A lower bound from overlapping impurity models for the anion of anthanthrene in the Hubbard model

The neutral parent is C₂₂H₁₂, with the SMILES c1cc2ccc3cc4cccc5ccc6cc(c1)c2c3c6c54. Its 22 carbons, numbered in that order, have one π orbital each, and the 27 bonds are 1–2–…–18, 19–20–21–22, 1–18, 3–19, 6–20, 8–22, 12–22, 15–21 and 17–19. The Hamiltonian is H = −t Σ hᵢⱼ + U Σ nᵢ↑nᵢ↓, where hᵢⱼ = Σσ (c†ᵢσ cⱼσ + h.c.) hops along a bond. Here t = 1 and U = 1.5, so energies are in units of t.

We bound E₀, the lowest energy of this finite lattice model with 23 π electrons, by writing H as small impurity models plus free electrons.

Bounds are rounded outwards (lower ones down, upper ones up). Gaps and their percentages come from the printed numbers.

The Hückel levels are ±2.626, ±2.261, ±1.966, ±1.777, ±1.534, ±1.232, ±1.210, ±1.104, ±0.875, ±0.750 and ±0.291, so 23 free electrons leave an open shell, with one in the orbital at 0.291. The best determinant found gives −21.979 and a matrix-product state of bond dimension 320 gives E₀ ≤ −22.680. The difference, 0.701, serves as the correlation energy.

Let P be the spin-summed density matrix of free electrons at a temperature τ. For τ = 0.5, the best of seven tried for single atoms, the chemical potential is 0.15 and the occupations, each rounded from its full value, are 1.99, 1.98, 1.97, 1.96, 1.93, 1.88 (×2), 1.85, 1.77, 1.72, 1.41, 0.86, 0.46, 0.38, 0.26, 0.21, 0.20, 0.12, 0.07, 0.05, 0.03 and 0.01. In P, atom i is tied to just one other orbital, its bath fᵢ ∝ Σ Pᵢⱼcⱼ over j ≠ i. Since 1.5n↑n↓ = 0.75(n − 1)² + 0.75(n − 1), we take from H, for each atom, the two-orbital piece 0.75(nᵢ − 1)² − vΣσ(c†ᵢσfᵢσ + h.c.) + a(nᵢ − 1) + b(Σσ f†ᵢσfᵢσ − 1), with fᵢ normalized. What remains has no interaction, and the lowest energies of all the parts add up to a lower bound, although the fᵢ overlap. A piece's lowest energy is taken over all electron numbers. Below, fᵢ is row i of 100P, rounded and without its smallest entries, for the first of the equivalent atoms; v, a and b are tuned; and the slack is the piece's mean in the symmetry-averaged trial state less its bound.

atoms | fᵢ ∝ | v | a | b | energy ≥ | slack
1, 10 | 58c₂ + 58c₁₈ − 14c₁₉ − 7c₄ − 7c₁₆ + 3c₆ + 3c₂₁ | 0.52 | −0.33 | −0.27 | −0.7314 | 0.030
2, 11 | 58c₁ + 51c₃ − 14c₁₇ − 8c₅ − 4c₂₀ − 3c₄ + 3c₁₅ − 3c₁₈ | 0.38 | −0.42 | −0.3 | −0.4786 | 0.067
3, 12 | 51c₂ + 50c₄ + 47c₁₉ − 14c₁₈ − 12c₆ − 4c₁₆ − 4c₂₁ + 3c₈ | 0.53 | −0.44 | −0.39 | −0.7500 | 0.043
4, 13 | 59c₅ + 50c₃ − 13c₂₀ − 8c₇ − 7c₁ − 3c₂ − 3c₁₇ + 3c₂₂ | 0.41 | −0.42 | −0.33 | −0.5286 | 0.051
5, 14 | 59c₄ + 50c₆ − 13c₁₉ − 8c₂ − 6c₈ + 4c₁₈ − 4c₂₁ − 3c₇ + 3c₁₆ | 0.44 | −0.43 | −0.33 | −0.5839 | 0.053
6, 15 | 52c₇ + 50c₅ + 46c₂₀ − 12c₃ − 12c₂₂ − 6c₉ − 4c₁₅ − 4c₁₇ + 3c₁ + 3c₁₁ | 0.52 | −0.44 | −0.39 | −0.7312 | 0.045
7, 16 | 52c₆ + 52c₈ − 13c₂₁ − 8c₄ − 7c₁₀ − 4c₁₂ − 4c₁₉ − 3c₅ − 3c₉ + 3c₁₄ + 3c₁₆ | 0.37 | −0.47 | −0.27 | −0.4638 | 0.080
8, 17 | 52c₇ + 51c₉ + 47c₂₂ − 14c₁₁ − 12c₂₀ − 6c₅ − 4c₁₅ + 3c₃ − 3c₁₃ | 0.59 | −0.35 | −0.27 | −0.8646 | 0.039
9, 18 | 58c₁₀ + 51c₈ − 14c₁₂ − 6c₆ + 4c₁₄ − 4c₂₁ − 3c₇ − 3c₁₁ | 0.37 | −0.43 | −0.29 | −0.4646 | 0.071
19, 22 | 48c₂₀ + 47c₃ + 47c₁₇ − 14c₁ − 13c₅ − 12c₁₅ − 4c₇ − 4c₂₂ + 3c₁₃ | 0.55 | −0.33 | −0.25 | −0.7886 | 0.044
20, 21 | 48c₁₉ + 48c₂₁ + 46c₆ − 13c₄ − 13c₁₆ − 12c₈ − 4c₂ − 4c₁₂ − 4c₁₄ − 4c₁₈ + 3c₁₀ | 0.51 | −0.41 | −0.33 | −0.7132 | 0.048

The 22 pieces add up to at least −14.197. H's one-body matrix less theirs has eigenvalues e = −0.677, −0.321, −0.031, 0.096, 0.271, 0.400, 0.459, 0.483, 0.505, 0.543, 0.544, 0.549, 0.627, 0.645, 0.919, 0.946, 0.982, 1.317, 1.537, 1.742, 1.943 and 2.300, and the remainder is Σ e(n − 1) over those orbitals, plus (U/2)(23 − 22) = 0.75. With 23 electrons Σ e(n − 1) is at least −10.686, so E₀ ≥ 0.75 − 10.686 − 14.197 = −24.133. The 22 pieces' slacks add up to 1.142, which is 79% of the 1.453 between this and the upper bound.

With P unrounded, τ sets how far the baths reach. A piece can also be a bond with its baths (orthogonalized to it and each other), any one-body terms and tuned shares of U. Each bound is found and verified in about 0.2 s for atoms and 1.8 s for bonds, and gaps are shares of the correlation energy.

τ | neighbours' share of Σ Pᵢⱼ², i ≠ j | E₀ ≥ from 22 atoms | gap | E₀ ≥ from 27 bonds | gap
0.1 | 86% | −24.286 | 229% | −23.549 | 124%
0.2 | 88% | −24.268 | 227% | −23.503 | 117%
0.3 | 90% | −24.182 | 214% | −23.458 | 111%
0.5 | 94% | −24.104 | 203% | −23.433 | 107%
0.7 | 97% | −24.261 | 226% | −23.483 | 115%
1 | 99% | −24.546 | 266% | −23.575 | 128%
2 | 99.9% | −24.953 | 324% | −23.740 | 151%

Without baths, the bounds and gaps are −29.463 (968%) for atoms, −27.844 (737%) for bonds, −25.924 (463%) for triples and −24.456 (253%) for connected sets of four. At best, −23.433 ≤ E₀ ≤ −22.680. At other U, the best of those temperatures give:

U | best determinant | E₀ ≤ | τ | E₀ ≥ from atoms | gap | τ | E₀ ≥ from bonds | gap
2 | −19.001 | −20.259 | 0.5 | −22.244 | 158% | 0.7 | −21.269 | 80%
4 | −9.123 | −12.233 | 1 | −16.156 | 126% | 1 | −14.014 | 57%
8 | 0.362 | −2.277 | 2 | −7.522 | 199% | 2 | −4.910 | 100%